Beyond T2 with three-electron density matrices: iminoborane (HBNH) with B–H1 at 2.4 Å, (8e, 8o)

The model geometry is linear, with these bond lengths in Å: B–N 1.24; B–H1 1.18; N–H2 1.00. From there B–H1 is set to 2.4 Å, the pieces moving rigidly. H is the Coulomb Hamiltonian of 8 electrons in the 8 natural orbitals of a ¹A₁ CASSCF/def2-SVP solution, with 3 inner orbitals (3 a₁) kept full. This finite model is defined by its integrals in double precision, and its lower bounds say nothing about the continuum.

Orbitals (C2v labels; main atomic weights):
1 (a₁): σ(N–H2); N 2p 42%, H2 1s 36%
2 (b₁), 3 (b₂): π(B–N); N 2p 70%, B 2p 30%
4 (a₁): σ(B–H1); H1 1s 49%, B 2s 25%
5 (a₁): σ*(B–H1); H1 1s 50%, B 2s 30%
6 (b₁), 7 (b₂): π*(B–N); B 2p 63%, N 2p 29%
8 (a₁): σ*(N–H2); H2 1s 60%, N 2p 20%

The determinant Φ with occupations |22220000⟩ lies at −80.0390 hartree. E is H's lowest singlet eigenvalue, in millihartree (mEh) from there, and −E will be called the correlation energy. How much of the gap that the two-electron conditions leave do the four three-electron conditions close, and which of them matter?

Energy bounds are rounded outwards (lower ones down, upper ones up). The gaps and percentages that follow come from the printed numbers, except the last sentence's shares, which are rounded to add up to 100%.

⟨H⟩ is linear in the one- and two-electron density matrices (the moments), so its minimum under conditions that every state obeys is a lower bound, here certified in interval arithmetic. The minimizing moments are called the optimum. With annihilators a, occupations n = a†a and their total N, ⟨B†B⟩ ≥ 0 for any linear combination B of monomials aa (D), a†a† (Q) or a†a (G). For aaa (T1) or a†aa (T2), the three-electron terms cancel in ⟨B†B + BB†⟩ ≥ 0. The moments are spin-invariant, and obey the sum rules ⟨X(N − 8)⟩ = ⟨XS_z⟩ = 0 for X = 1 or a†a.

Full CI (492 ¹A₁ functions) gives a state Ψ with the leading weights |22220000⟩ 0.790, |22202000⟩ 0.150, |21120110⟩ 0.013, |20220200⟩ 0.0095, |22020020⟩ 0.0095, |02220002⟩ 0.0050. Ψ proves E ≤ −167.9426 and is numerically exact, so a lower bound's gap to that is its own slack. With two-electron moments alone:
conditions | E ≥ | gap | gap over −E | seconds
DQG | −180.29 | 12.3474 | 7.4% | 0.2
DQG+T1 | −171.73 | 3.7874 | 2.3% | 0.6
DQG+T1+T2 | −168.625 | 0.6824 | 0.41% | 2.8

T1 and T2 each ask only that a sum of two squares be positive. With three-electron moments as further unknowns, each square can be held positive alone: ⟨B†B⟩ ≥ 0 for B of type aaa (D3) and a†a†a† (Q3), which add up to T1, and a†aa (E3) and a†a†a (F3), which add up to T2. The sum rules, now also with X = a†a†aa, tie the 56 electron triples to the 28 pairs. The unknowns grow from 352 to 4,488, and the new conditions are matrices of these sizes, by spatial symmetry.
operators | a₁ | a₂ | b₁ | b₂
D3, Q3, spin 1/2 | 52 | 32 | 42 | 42
D3, Q3, spin 3/2 | 12 | 16 | 14 | 14
E3, F3, spin 1/2 | 160 | 96 | 128 | 128
E3, F3, spin 3/2 | 64 | 48 | 56 | 56

Each line below adds some of them to DQG+T1+T2. An eigenvalue is the least value of a condition's mean square over B with coefficients of norm 1, and the last column has those below −10⁻⁵ of the conditions left out, at the optimum found. That optimum is uncertified. Its three-electron moments do not enter ⟨H⟩ and need not be unique, so one violated inequality can sometimes be mended at no cost, even where the whole condition cannot.
added | E ≥ | gap over −E | share of the DQG+T1+T2 gap closed | seconds | eigenvalues
D3 and Q3 | −168.622 | 0.40% | 0.4% | 123 | E3 −0.0082, F3 −0.0082
E3 | −168.1100 | 0.10% | 75% | 100 | D3 −0.00004, Q3 −0.00091, F3 −0.0015
F3 | −168.149 | 0.12% | 70% | 107 | D3 −0.00084, Q3 −0.00003, E3 −0.0014
E3 and F3 | −168.0231 | 0.048% | 88% | 105 | D3 −0.00002, Q3 −0.00001
all four | −168.0220 | 0.047% | 88% | 104 | –

With D3 and Q3, the optimum violates F3, for example on orbitals 2, 3 [π(B–N)], 4 [σ(B–H1)] and 6, 7 [π*(B–N)]. Take B₁ = a†₄↑a†₆↑a₂↑, B₂ = a†₄↑a†₇↓a₃↓, B₃ = a†₂↓a†₄↑a₆↓ and B₄ = a†₃↑a†₄↑a₇↑.
rounded mean of | Ψ | optimum
B₁†B₁ = n₂↑(1−n₄↑)(1−n₆↑) = n₂↑ − n₂↑n₄↑ − n₂↑n₆↑ + n₂↑n₄↑n₆↑ | 0.1568 | 0.1570
B₂†B₂ = n₃↓(1−n₄↑)(1−n₇↓) | 0.1565 | 0.1564
B₃†B₃ = (1−n₂↓)(1−n₄↑)n₆↓ | 0.0039 | 0.0030
B₄†B₄ = (1−n₃↑)(1−n₄↑)n₇↑ | 0.0036 | 0.0029
B₁†B₂ = −(1−n₄↑)a†₂↑a†₇↓a₆↑a₃↓ | −0.0017 | 0.0007
B₁†B₃ = −(1−n₄↑)a†₂↑a†₂↓a₆↓a₆↑ | 0.0175 | 0.0207
B₁†B₄ = −(1−n₄↑)a†₂↑a†₃↑a₇↑a₆↑ | −0.0080 | −0.0079
B₂†B₃ = −(1−n₄↑)a†₂↓a†₃↓a₇↓a₆↓ | −0.0079 | −0.0086
B₂†B₄ = −(1−n₄↑)a†₃↑a†₃↓a₇↓a₇↑ | 0.0175 | 0.0207
B₃†B₄ = −(1−n₄↑)a†₃↑a†₆↓a₇↑a₂↓ | −0.0017 | 0.0007
For B = B₁ − B₂ − 4B₃ + 4B₄, the last column gives ⟨B†B⟩ = 0.1570 + 0.1564 + 16×0.0030 + 16×0.0029 − 2×0.0007 − 8×0.0207 − 8×0.0079 − 8×0.0086 − 8×0.0207 − 32×0.0007 = −0.0792, against 0.0839 in Ψ. T2 lets this pass, because the optimum's ⟨BB†⟩ is about 24, which makes up for it. Imposing this 4×4 block alone gains next to nothing.

With E3, the optimum violates F3, for example on orbitals 2, 3 [π(B–N)], 4 [σ(B–H1)], 5 [σ*(B–H1)] and 6 [π*(B–N)]. Take B₁ = a†₅↑a†₅↓a₂↓, B₂ = a†₄↑a†₄↓a₂↓ and B₃ = a†₃↑a†₃↓a₆↓.
rounded mean of | Ψ | optimum
B₁†B₁ = n₂↓(1−n₅↑)(1−n₅↓) = n₂↓ − n₂↓n₅↑ − n₂↓n₅↓ + n₂↓n₅↑n₅↓ | 0.81639 | 0.81605
B₂†B₂ = n₂↓(1−n₄↑)(1−n₄↓) | 0.15507 | 0.15499
B₃†B₃ = (1−n₃↑)(1−n₃↓)n₆↓ | 0.00094 | 0.00101
B₁†B₂ = n₂↓a†₄↑a†₄↓a₅↓a₅↑ | −0.35569 | −0.35561
B₁†B₃ = a†₂↓a₅↓a₅↑a†₃↑a†₃↓a₆↓ = a†₂↓a†₃↑a†₃↓a₆↓a₅↓a₅↑ | 0.00070 | 0.00084
B₂†B₃ = a†₂↓a₄↓a₄↑a†₃↑a†₃↓a₆↓ = a†₂↓a†₃↑a†₃↓a₆↓a₄↓a₄↑ | −0.00034 | 0.00041
For B = 3B₁ + 7B₂ − 4B₃, the last column gives ⟨B†B⟩ = 9×0.81605 + 49×0.15499 + 16×0.00101 − 42×0.35561 − 24×0.00084 − 56×0.00041 = −0.02362, against 0.02424 in Ψ. T2 lets this pass, because the optimum's ⟨BB†⟩ is about 16, which makes up for it. Imposing this 3×3 block alone gains next to nothing.

With F3, the optimum violates E3, for example on orbitals 3 [π(B–N)], 4 [σ(B–H1)], 5 [σ*(B–H1)] and 6, 7 [π*(B–N)]. Take B₁ = a†₆↓a₃↓a₃↑, B₂ = a†₆↓a₄↓a₄↑, B₃ = a†₆↓a₅↓a₅↑ and B₄ = a†₆↓a₇↓a₇↑.
rounded mean of | Ψ | optimum
B₁†B₁ = n₃↑n₃↓(1−n₆↓) = n₃↑n₃↓ − n₃↑n₃↓n₆↓ | 0.94995 | 0.94966
B₂†B₂ = n₄↑n₄↓(1−n₆↓) | 0.81626 | 0.81593
B₃†B₃ = n₅↑n₅↓(1−n₆↓) | 0.15502 | 0.15500
B₄†B₄ = (1−n₆↓)n₇↑n₇↓ | 0.01195 | 0.01188
B₁†B₂ = (1−n₆↓)a†₃↑a†₃↓a₄↓a₄↑ | 0.00167 | 0.00195
B₁†B₃ = (1−n₆↓)a†₃↑a†₃↓a₅↓a₅↑ | −0.00299 | −0.00357
B₁†B₄ = (1−n₆↓)a†₃↑a†₃↓a₇↓a₇↑ | −0.10447 | −0.10442
B₂†B₃ = (1−n₆↓)a†₄↑a†₄↓a₅↓a₅↑ | −0.35565 | −0.35561
B₂†B₄ = (1−n₆↓)a†₄↑a†₄↓a₇↓a₇↑ | −0.00438 | −0.00515
B₃†B₄ = (1−n₆↓)a†₅↑a†₅↓a₇↓a₇↑ | 0.00219 | 0.00336
For B = B₁ − 4B₂ − 9B₃ + 8B₄, the last column gives ⟨B†B⟩ = 0.94966 + 16×0.81593 + 81×0.15500 + 64×0.01188 − 8×0.00195 + 18×0.00357 − 16×0.10442 − 72×0.35561 + 64×0.00515 − 144×0.00336 = −0.06036, against 0.05863 in Ψ. T2 lets this pass, because the optimum's ⟨BB†⟩ is about 2.0, which makes up for it. Imposing this 4×4 block alone gains next to nothing.

The optima can be compared with Ψ. In this selection, n with no arrow counts both spins, and S is an orbital's spin.
rounded mean of | Ψ | all four | DQG+T1+T2 | DQG
n₁ | 1.979 | 1.979 | 1.979 | 1.976
n₂, n₃ | 1.952 | 1.952 | 1.951 | 1.940
n₄ | 1.676 | 1.676 | 1.676 | 1.672
n₅ | 0.324 | 0.324 | 0.324 | 0.335
n₆, n₇ | 0.048 | 0.048 | 0.050 | 0.057
n₈ | 0.020 | 0.020 | 0.020 | 0.024
a†₅↑a†₅↓a₄↓a₄↑ | −0.364 | −0.364 | −0.364 | −0.365
a†₆↑a†₆↓a₂↓a₂↑ | −0.108 | −0.108 | −0.109 | −0.116
a†₈↑a†₈↓a₁↓a₁↑ | −0.080 | −0.080 | −0.080 | −0.092
S₂·S₆ | −0.012 | −0.012 | −0.012 | −0.013
S₂·S₃ | −0.005 | −0.005 | −0.005 | −0.009

So −168.0220 ≤ E ≤ −167.9426. The three-electron conditions divide the gap by about 0.6824/0.0794 = 8.6, for 37 times the run time. What is left is the sum of the certificate's squares in Ψ. In the one found, before rounding, E3 holds 53%, F3 holds 43% and the others 4%.